Two electrons in an elliptic quantum dot

Two electrons in a trap with frequencies 1 and 2 have the relative Hamiltonian H = p² + ¼[x² + 4y²] + λ/r on ℝ², in oscillator units, with λ = 14. E₁ ≤ E₂ ≤ … are its singlet levels that are odd in x and odd in y.

Bounds, including ρ, are rounded outwards (lower ones down, upper ones up). Gaps come from the printed numbers.

At λ = 0, the levels (i + ½) + 2(j + ½), with i odd and j odd, begin with 4.5 at (1, 1), 6.5 at (3, 1), 8.5 at (1, 3), 8.5 at (5, 1), 10.5 at (3, 3), 10.5 at (7, 1), 12.5 at (1, 5), 12.5 at (5, 3), 12.5 at (9, 1) and 14.5 at (3, 5). The tangent 14/r ≥ 21/3.18 − 7r²/3.18³ takes 0.8707 off each squared trap frequency, leaving modes 0.3596 and 1.7690. So E₁ ≥ 9.796 from 6.6038 + 1.5 × 0.3596 + 1.5 × 1.7690 and E₂ ≥ 10.515 from 6.6038 + 3.5 × 0.3596 + 1.5 × 1.7690.

Trial functions are rᵏ sin lθ exp(−0.35r²), with θ the angle from the x axis and |l| ≤ k ≤ D. H sends rᵏ to (l² − k²)rᵏ⁻² + λrᵏ⁻¹ + (1.4k + 1.4)rᵏ + (0.51 − 0.75 cos²θ)rᵏ⁺², and between l = 2, 4 and 6, cos²θ has diagonal 1/2, 1/2, 1/2 and couplings 1/4 and 1/4.

Levels rise with λ, and if Eₙ₊₁ ≥ ρ, a state with mean η < ρ and variance σ² proves Eₙ ≥ η − σ²/(ρ − η). So start from E₁₀ ≥ 14.5, and raise λ while the Ritz value of E₉ (D = 28) stays under that.
λ | Ritz values just below η | η − σ²/(ρ − η) | from here on
4.75 | 12.05, 12.35, 13.91, 14.13 | 14.4412 − (7.9×10⁻⁸)/(14.5 − 14.4412) | E₉ ≥ 14.441
5.5 | 10.91, 12.28, 12.63, 14.12 | 14.3818 − (4.1×10⁻⁷)/(14.441 − 14.3818) | E₈ ≥ 14.381
6.25 | 10.76, 11.21, 12.52, 12.90 | 14.3412 − (2.4×10⁻⁷)/(14.381 − 14.3412) | E₇ ≥ 14.341
10 | 10.50, 12.05, 12.62, 13.69 | 14.2402 − (6.0×10⁻⁸)/(14.341 − 14.2402) | E₆ ≥ 14.24
11.5 | 9.49, 11.04, 12.55, 13.14 | 14.1489 − (5.2×10⁻⁸)/(14.24 − 14.1489) | E₅ ≥ 14.148
14 | 10.34, 11.89, 13.37 | 13.9719 − (4.7×10⁻⁹)/(14.148 − 13.9719) | E₄ ≥ 13.971

At λ = 14, take ρ = 13.971. On the lowest three Ritz vectors, each negative eigenvalue μ of H − ρ against (H − ρ)² gives one of Lehmann's lower bounds ρ + 1/μ, from E₃ down. E₁'s gap is relative to its Coulomb shift 5.84.
D | functions | E₃ | E₂ | E₁ | σ² for E₁ | gap | time
4 | 4 | [10.79, 15.08] | [−52.03, 13.91] | ≤ 10.881 | 1.5 | – | 7 ms
6 | 9 | [11.55, 14.15] | [10.19, 12.56] | ≤ 10.464 | 0.52 | – | 9 ms
8 | 16 | [12.02, 13.76] | [10.36, 12.08] | [8.78, 10.37] | 0.13 | 27% | 10 ms
12 | 36 | [12.94, 13.41] | [11.860, 11.898] | [10.34003, 10.34095] | 0.0028 | 0.016% | 20 ms
16 | 64 | [13.356, 13.375] | [11.89159, 11.89204] | [10.3407018, 10.3407082] | 2.3×10⁻⁵ | 0.00011% | 40 ms
24 | 144 | [13.3734161, 13.3734179] | [11.891974791, 11.891974808] | [10.340706886, 10.340706887] | 4.0×10⁻¹⁰ | 1.7×10⁻⁸% | 0.10 s
For E₁ alone, ρ = 10.515 would have served too. E₁'s trial state has weights 0.5411, 0.3607, 0.0848, 0.0120, 0.0013, 0.0001 in l = 2, 4, 6, 8, 10, 12, and under 0.0001 in each other l.